9 repelling beads joined by 11 springs

Classical beads a to i move in three dimensions. Each of the springs ab, bc, cd, ch, ci, de, dh, ef, eh, ei, fg has the energy r²/2, and each of the 36 pairs of beads adds 1/r, r being their distance. Springs can cross. Enclose the lowest energy E₀.

Bounds are rounded outwards (lower ones down, upper ones up), the best c down, and energies in other dimensions up. Gaps come from the printed bounds.

For any w > 0, 1/r ≥ m(w) − wr²/2 with m = (3/2)w^(1/3), and equality at w = 1/r³. Giving each pair a weight w leaves Σ m(w) plus a quadratic form in the positions, with the matrix Ω = L − L(w), where L is the springs' graph Laplacian and L(w) that of the weights. So Ω ⪰ 0 proves E₀ ≥ Σ m(w).

Equal weights. The degrees are 1, 2, 4, 3, 4, 2, 1, 3, 2, and det(λ − L) = λ(λ − 2)(λ − 4)(λ³ − 7λ² + 12λ − 3)(λ³ − 9λ² + 20λ − 9). Its lowest nonzero root, 0.3004, must cover the eigenvalue 9w of L(w), so w = 0.03337 (rounded down) and E₀ ≥ 17.38.

Paths. There are 11, 11, 8, 3, 2, 1 pairs at graph distances D = 1, 2, 3, 4, 5, 6. Try w = c/D³. By Cauchy–Schwarz a pair's r² is at most D times the sum of r² along a shortest path, so it loads each spring there by c/D², shared equally among such paths. The loads, divided by c, are
bc ef: 1 + 4/4 + 4/9 + 2/16 + 2/25 + 1/36 = 2.6772
ci ei: 1 + (7/3)/4 + (5/3)/9 + 1/16 + (2/3)/25 + (1/3)/36 = 1.8669
cd ch de eh: 1 + (11/6)/4 + (5/3)/9 + 1/16 + (2/3)/25 + (1/3)/36 = 1.7419
ab fg: 1 + 1/4 + 3/9 + 1/16 + 1/25 + 1/36 = 1.7136
dh: 1
Loads up to 1 keep Ω ⪰ 0, so c ≈ 0.3735. The unrounded c gives m ≈ 1.0803, 0.5401, 0.3601, 0.2701, 0.2161, 0.1800 and E₀ ≥ 22.12. Testing Ω directly allows c = 0.4824, for 24.09.

Free weights. E is convex in the Gram matrix of the beads, so its minimum in 8 dimensions is easy to find, and its unrounded distances give the best w, here rounded down.
pairs | D | r | w | m
ab fg | 1 | 1.175 | 0.617 | 1.2770
bc ef | 1 | 1.491 | 0.301 | 1.0053
cd ch de eh | 1 | 1.208 | 0.567 | 1.2415
ci ei | 1 | 1.287 | 0.469 | 1.1654
dh | 1 | 0.937 | 1.21 | 1.5984
ac eg | 2 | 2.666 | 0.0527 | 0.5624
bd bh df fh | 2 | 2.567 | 0.0591 | 0.5843
bi fi | 2 | 2.558 | 0.0597 | 0.5862
ce | 2 | 1.887 | 0.148 | 0.7934
di hi | 2 | 1.539 | 0.274 | 0.9743
ad ah dg gh | 3 | 3.709 | 0.0196 | 0.4044
ai gi | 3 | 3.678 | 0.02 | 0.4072
be cf | 3 | 3.376 | 0.0259 | 0.4438
ae cg | 4 | 4.551 | 0.0106 | 0.3295
bf | 4 | 4.864 | 0.00868 | 0.3083
af bg | 5 | 6.037 | 0.00454 | 0.2484
ag | 6 | 7.210 | 0.00266 | 0.2078
Ω has the diagonal 0.253, 0.865, 1.859, 0.225, 1.859, 0.865, 0.253, 0.225, 0.355, and exact elimination finds only the positive pivots 0.253, 0.286, 0.506, 0.08, 0.309, 0.316, 0.001, 0.002. So E₀ ≥ 25.827. Weights of 14 digits (0.01 s) give 25.841991, and with the best of 150 descents in 3D,
25.841991 ≤ E₀ ≤ 25.841992.

Relative to the upper bound, the gap is 33% with equal weights, 14% with paths, 6.8% with the best c and under 0.0001% with free weights. The relaxed optimum spans 3 dimensions (numerically), with Σx² = 39.6, 1.52, 0.439 along its principal axes. The best energies found in 1D (35.3732) and in 2D (26.1722) obey the same bound.